Frustrating spins 3/2 and 2 on a centred tetrahedron

Sites 1, 2, 3, 4 have spin s = 2; site 5 has spin s = 3/2. H = Σ J Sᵢ·Sⱼ over 10 bonds:
J = 4 on 1–5, 4–5
J = 1 on 1–2, 1–3, 2–4, 3–4
J = x on 1–4, 2–3, 2–5, 3–5
As x rises from 0, bound the first point x* at which the ground state's total spin changes.

Bounds are rounded outwards (lower ones down, upper ones up), and the intercepts and slopes of the states' lines are rounded up. Percentages come from the printed bounds.

Write H = A + xB. For x ≤ 0, Lieb–Mattis applies to the sublattices {1,4} and {2,3,5}, of spins 2×2 = 4 and 2×2 + 3/2 = 11/2, so S = 3/2. Let E be the lowest energy with S = 3/2, and F that of the other 9 sectors. Certified diagonalization (<0.1 s) gives, at x = 0:
S | multiplets | energy ≥ | slope ⟨B⟩ ≤
1/2 | 28 | −44.349 | 8.394
3/2 | 50 | −48.077 | 13.722
5/2 | 60 | −44.851 | 13.242
7/2 | 58 | −40.290 | 12.528
9/2 | 48 | −34.332 | 11.522
The 5 sectors left out have energy ≥ −26.860.

Split B into solvable pieces, with S(…) summing spins:
  0.5 S(2,3,5)² ≥ 0.5×(1/2)×(3/2) = 0.375
  S₁·S₄ ≥ −2×(2 + 1) = −6
Subtract the squares' s(s+1) terms, 1×6 + 0.5×3.75 = 7.875. So B ≥ 0.375 − 6 − 7.875 = −13.5. By Weyl, F ≥ −44.851 − 13.5x while E's state at x = 0 gives E ≤ −48.076 + 13.722x, so x* ≥ 3.225/27.222 ≥ 0.118.

E and F are concave, so they lie above their chords and below their states' lines ⟨A⟩ + x⟨B⟩. The spin holds while one of E's lines is under F's chords, and has changed once one of F's lines is under E's chords. A coarse scan first finds the spin changed at x = 1, so start there.
x = 1: E ≥ −34.501 with line −34.999 + 0.501x, and F ≥ −36.001 (S = 1/2) with line −39.999 + 4.001x.
  −48.076 + 13.722x minus F's chord is −3.225 at 0 and 1.647 at 1, so x* ≥ 1×3.225/4.872 ≥ 0.66.
  −39.999 + 4.001x minus E's chord is 8.078 at 0 and −1.497 at 1, so x* ≤ 1×8.078/9.575 ≤ 0.85.
x = 0.8: E ≥ −37.184 with line −47.96 + 13.472x, and F ≥ −37.661 (S = 1/2) with line −44.313 + 8.317x.
  −47.96 + 13.472x minus F's chord is −3.109 at 0 and 0.4786 at 0.8, so x* ≥ 0.8×3.109/3.5876 ≥ 0.693.
  −44.313 + 8.317x minus E's chord is 3.764 at 0 and −0.4754 at 0.8, so x* ≤ 0.8×3.764/4.2394 ≤ 0.711.
x = 0.7: E ≥ −38.5329 with line −47.9952 + 13.5177x, and F ≥ −38.4928 (S = 1/2) with line −44.3239 + 8.3303x.
  [0, 0.7] is safe: at worst, at 0.7, −38.532 < −38.493.
  −47.9952 + 13.5177x minus F's chord is −0.04001 at 0.7 and 0.47996 at 0.8, so x* ≥ 0.7 + 0.1×0.04001/0.51997 ≥ 0.7076.
  −44.3239 + 8.3303x minus E's chord is 0.04021 at 0.7 and −0.47566 at 0.8, so x* ≤ 0.7 + 0.1×0.04021/0.51587 ≤ 0.7078.

So 0.7076 ≤ x* ≤ 0.7078. The width is 0.028% of the lower end, and Weyl's bound reached 17% of that end. To first order in x, S = 1/2 would cross at (−44.349 + 48.077)/(13.722 − 8.394) ≈ 0.700. Classical spins start to cant near 0.727. Further diagonalization finds a ground state with S = 1/2 at x = 0.71 and 1; S = 3/2 at x = 1.5; S = 1/2 or 3/2 (tied to rounding) at x = 2; S = 1/2 at x = 3, 5 and 10.